Positive kernels for the spin-3/2 chain with XX couplings 3/(4r² − 1)

Each site n ∈ ℤ has a spin Sₙ of length 3/2 (ħ = 1), and

H = Σₙ Σᵣ J(r) (SˣₙSˣₙ₊ᵣ + SʸₙSʸₙ₊ᵣ),

with J(r) = 3/(4r² − 1) for every r ≥ 1. Bound the ground-state energy per site, e, with no cut-off on the range.

Bounds are rounded outwards (lower ones down, upper ones up), and each term of a lower bound is rounded down. Gaps and percentages come from the printed numbers.

For a block of ℓ adjacent spins with total spin T, let Q(ℓ) = (Tˣ)² + (Tʸ)² ≥ 0. Summed over positions, it holds each pair at distance r < ℓ with weight 2(ℓ − r), and each [(Sˣₙ)² + (Sʸₙ)²] with weight ℓ. Since J = 1, 1/5, 3/35, 1/21, 1/33, 3/143, … is convex, the numbers a(ℓ) = [J(ℓ − 1) − 2J(ℓ) + J(ℓ + 1)]/2 are positive: a(4) = 4/385, a(5) = 4/1001, a(6) = 4/2145, a(7) ≈ 0.000987, …. Per site, the sum of a(ℓ)Q(ℓ) over ℓ ≥ 4 is ½G(0) [(Sˣₙ)² + (Sʸₙ)²] + Σᵣ G(r) [SˣₙSˣₙ₊ᵣ + SʸₙSʸₙ₊ᵣ], where G equals J for r ≥ 3 and continues inwards along a straight line, G(2) = 13/105, G(1) = 17/105 and G(0) = 1/5. G is called a positive kernel because this operator is nonnegative. Odd blocks have half-integer spin and Q ≥ 1/2, so it is even at least (1/2)[a(5) + a(7) + …] ≥ 0.0028.

Taking that operator out of H leaves J − G = 88/105 at r = 1 and 8/105 at r = 2, and the self-energy −(1/10) [(Sˣₙ)² + (Sʸₙ)²]. This is the sum of the translates of

K = (44/105) (Sˣ₁Sˣ₂ + Sʸ₁Sʸ₂ + Sˣ₂Sˣ₃ + Sʸ₂Sʸ₃) + (8/105) (Sˣ₁Sˣ₃ + Sʸ₁Sʸ₃) − (1/30) [(Sˣ₁)² + (Sʸ₁)² + (Sˣ₂)² + (Sʸ₂)² + (Sˣ₃)² + (Sʸ₃)²],

and so at least K's lowest level per site. The sectors of K begin at −2.26094 for total Sᶻ = ±½ (12 states), −2.089 for ±3/2 (10), −1.696 for ±5/2 (6), −1.050 for ±7/2 (3) and −0.15 for ±9/2 (1). So e ≥ −2.261 + 0.0028 = −2.2582.

A matrix-product state of bond dimension 24, with blocks of over 49 spins bounded piecewise by Cauchy–Schwarz, gives e ≤ −2.103. It has ⟨Q(4)⟩ = 2.16, ⟨Q(5)⟩ = 4.33, ⟨Q(6)⟩ = 2.99, ⟨Q(7)⟩ = 5.04 and ⟨Q(12)⟩ = 5.37. Its Σ a(ℓ)[⟨Q(ℓ)⟩ − min Q(ℓ)] over 4 ≤ ℓ ≤ 49 is 0.058, which is 37% of the gap from −2.103 down to −2.2582.

Using only blocks with ℓ ≥ 6 gives G(0), …, G(4) ≈ 0.07692, 0.0676, 0.0583, 0.04895, 0.0396, so J − G ≈ 0.9324, 0.1417, 0.0368, 0.0080. Sharing each remaining term unevenly among its copies on five spins gives

K = 0.2 (Sˣ₁Sˣ₂ + Sʸ₁Sʸ₂) + 0.2662 (Sˣ₂Sˣ₃ + Sʸ₂Sʸ₃) + 0.2662 (Sˣ₃Sˣ₄ + Sʸ₃Sʸ₄) + 0.2 (Sˣ₄Sˣ₅ + Sʸ₄Sʸ₅) + 0.08 (Sˣ₁Sˣ₃ + Sʸ₁Sʸ₃) − 0.0183 (Sˣ₂Sˣ₄ + Sʸ₂Sʸ₄) + 0.08 (Sˣ₃Sˣ₅ + Sʸ₃Sʸ₅) + 0.0184 (Sˣ₁Sˣ₄ + Sʸ₁Sʸ₄) + 0.0184 (Sˣ₂Sˣ₅ + Sʸ₂Sʸ₅) + 0.008 (Sˣ₁Sˣ₅ + Sʸ₁Sʸ₅) + 0.04 [(Sˣ₁)² + (Sʸ₁)²] − 0.08 [(Sˣ₂)² + (Sʸ₂)²] + 0.0415 [(Sˣ₃)² + (Sʸ₃)²] − 0.08 [(Sˣ₄)² + (Sʸ₄)²] + 0.04 [(Sˣ₅)² + (Sʸ₅)²].

The lowest sectors of K begin at −2.15864 for total Sᶻ = ±½, −2.132 for ±3/2, −2.062 for ±5/2 and −1.912 for ±7/2. So e ≥ −2.1587 + 0.0008 (odd blocks) − 0.0004 (rounding of the couplings) = −2.1583.

Below, couplings that fit in a cluster are bounded by minimizing over density matrices with equal left and right marginals. The longer ones are each set to their least value, about −2.803 J(r), or absorbed in a kernel that equals J at those distances. It is the straight line, or an optimized one that may hold any squares of weighted sums of 25 adjacent spins and reweight the odd blocks. A gap is the distance to −2.103 as a fraction of |e| ≈ 2.103.

spins | ΣJ beyond the cluster | bond by bond | gap | straight line | gap | optimized | gap | its time
3 | 0.30 | −2.886 | 37% | −2.244 | 6.7% | −2.220 | 5.6% | 0.1 s
4 | 0.21 | −2.849 | 35% | −2.202 | 4.7% | −2.188 | 4.0% | 0.3 s
5 | 0.17 | −2.559 | 22% | −2.157 | 2.6% | −2.148 | 2.1% | 25 s

Altogether −2.148 ≤ e ≤ −2.103. The lower bound comes from the table's optimized entry for five spins, by a separate certificate that is not printed. On five spins the optimized kernel leaves a gap of 0.045, 10 times smaller than the 0.456 from bounding far bonds one by one. The kernels there, and the uncertified means of SˣₙSˣₙ₊ᵣ + SʸₙSʸₙ₊ᵣ, are:

r | J | straight-line G | optimized G | mean with the optimized G | in the trial state
0 | – | 0.077 | 0.051 | – | –
1 | 1.0 | 0.068 | 0.039 | −2.455 | −2.409
2 | 0.20 | 0.058 | 0.032 | 2.192 | 2.073
3 | 0.086 | 0.049 | 0.029 | −2.180 | −1.931
4 | 0.048 | 0.040 | 0.029 | 2.355 | 1.829